A spin-8 Bose gas with collision energies 6, 5, 2, 2, 9, 5, 0, 1, 1: bounds for all particle numbers

N bosons of spin f = 8 share one spatial mode, so each has 17 states. With n_F the number of pairs of total spin F = 0, 2, 4, 6, 8, 10, 12, 14, 16,
H = 6 n₀ + 5 n₂ + 2 n₄ + 2 n₆ + 9 n₈ + 5 n₁₀ + n₁₄ + n₁₆.
Bound the ground-state energy E_N for every N, and the energy per pair e = lim 2E_N/N².

Bounds are rounded outwards (lower ones down, upper ones up), and the certificate's constant and x_F terms down. Gaps and percentages come from the printed numbers, and pair fractions are rounded to sum to 1.

The energy per pair is linear in the fractions x_F of pairs with each F, and any condensate bounds it from above. In one Zeeman state the x_F are squared Clebsch–Gordan coefficients, and the energies are about 1 for |8⟩, 1 for |7⟩, 0.6513 for |6⟩, 1.923 for |5⟩, 3.251 for |4⟩, 2.490 for |3⟩, 2.327 for |2⟩, 2.602 for |1⟩ and 2.709 for |0⟩. The lowest has x = (0, 0, 0, 0, 0, 0, 91/261, 70/279, 360/899) and the energy 170/261. Among all superpositions of two Zeeman states, the following have the two lowest interior minima. The state √p |7⟩ + √(1 − p) |5⟩ has at most p² + 1.9235 (1 − p)² + (262/261) p(1 − p), which is at most 0.871 at p = 0.741. The state √p |7⟩ + √(1 − p) |4⟩ has at most p² + 3.2512 (1 − p)² + (28/29) p(1 − p), which is at most 0.919 at p = 0.843. A search over all 17 amplitudes finds nothing below the best of these, so e ≤ 0.652, with x ≈ (0, 0, 0, 0, 0, 0, 0.349, 0.251, 0.400).

For k = 1, …, 16, the rank-k multipole's square, N + 2 Σ R_k(F) n_F with the 6j symbol R_k(F) = 17{8 8 F; 8 8 k}, isn't negative. So G_k = Σ R_k(F) x_F ≥ −1/(N − 1), which tends to 0. Minimizing over the x_F under such conditions bounds e from below. Start from e ≥ 0 at x₁₂ = 1, and each time impose the violated one that gains most. Only the closest runners-up are named, and bounds come from the unrounded minima.
1. G₇ = (−511290 x₀ − 27807 x₂ + 214705 x₄ − 106035 x₆ − 79875 x₈ + 162565 x₁₀ − 159159 x₁₂ + 200265 x₁₄ + 16900 x₁₆)/511290 is −0.311 there. Imposing G₇ ≥ 0 gives e ≥ 0.442, at x₁₂ ≈ 0.557 and x₁₄ ≈ 0.443. In its place, G₂ (which was −0.49) would give 0.413, G₆ (which was −0.21) would give 0.380 and G₃ (which was −0.14) would give 0.227.
2. G₃ = (−1596 x₀ − 1211 x₂ − 469 x₄ + 301 x₆ + 714 x₈ + 505 x₁₀ − 231 x₁₂ − 735 x₁₄ + 784 x₁₆)/1596 is −0.285 there. Imposing G₃ ≥ 0 gives e ≥ 0.626, at x₁₂ ≈ 0.374, x₁₄ ≈ 0.266 and x₁₆ ≈ 0.360. In its place, G₂ (which was −0.36) would give 0.616.
All 16 now hold. As Σ x_F = 1,
6 x₀ + 5 x₂ + 2 x₄ + 2 x₆ + 9 x₈ + 5 x₁₀ + x₁₄ + x₁₆ ≥ 0.6256 + 1.71 G₇ + 0.645 G₃ + 7.7294 x₀ + 4.9568 x₂ + 0.8458 x₄ + 1.6073 x₆ + 8.3529 x₈ + 3.6266 x₁₀,
so for every N, 0.6256 N(N − 1) − 2.355 N ≤ 2E_N ≤ (170/261) N(N − 1). This certificate is rounded. The unrounded one, which isn't printed, proves the stronger 0.626.

Unrounded, the best condensate has, for k ≤ 8, G₁ ≈ 0.50, G₂ ≈ 0.063, G₃ ≈ 0.031, G₄ ≈ 0.17, G₅ ≈ 0.17, G₆ ≈ 0.045, G₇ ≈ 0.0030, G₈ ≈ 0.074. With its energy rounded up to 0.652, the excess of 0.0264 over 0.6256 comes from the certificate's terms (multiplier times value in the unrounded state), led by 0.645·0.0307 for G₃ (75%) and 1.71·0.00297 for G₇ (19%). The other 6% is rounding.

Any q of the bosons have at least the q-particle ground energy, so that energy per pair also bounds e. It can be taken for the plain H, or after subtracting the best multiples of the G_k.
q | levels | e ≥, plain | e ≥, with G_k | gap | time
2 | 9 | 0.000 | 0.626 | 1.3% | 2 ms
3 | 41 | 0.413 | 0.626 | 1.3% | 70 ms
4 | 177 | 0.457 | 0.626 | 1.3% | 0.2 s
Gaps are shares of 395/153 − 0.652, the gain over the mean pair energy. So 0.626 ≤ e ≤ 0.652, with the lower bound from the unrounded certificate. With the energy capped at that upper bound, the linear program proves that the optimal condensate has x₀ ≤ 0.003 and a spin per boson, √(72 G₁), of 5.63 to 6.03.

At finite N, the bounds on E_N are:
N | ≥ (same certificate) | ≥ (linear program at this N) | ≤ (diagonalization) | ≤ (condensate)
4 | −1.0 | 0.8 | 2.8 | 4.0
5 | 0.3 | 2.0 | 5.2 | 6.6
6 | 2.3 | 4.1 | 8.2 | 9.8
8 | 8.0 | 10.4 | 16.1 | 18.3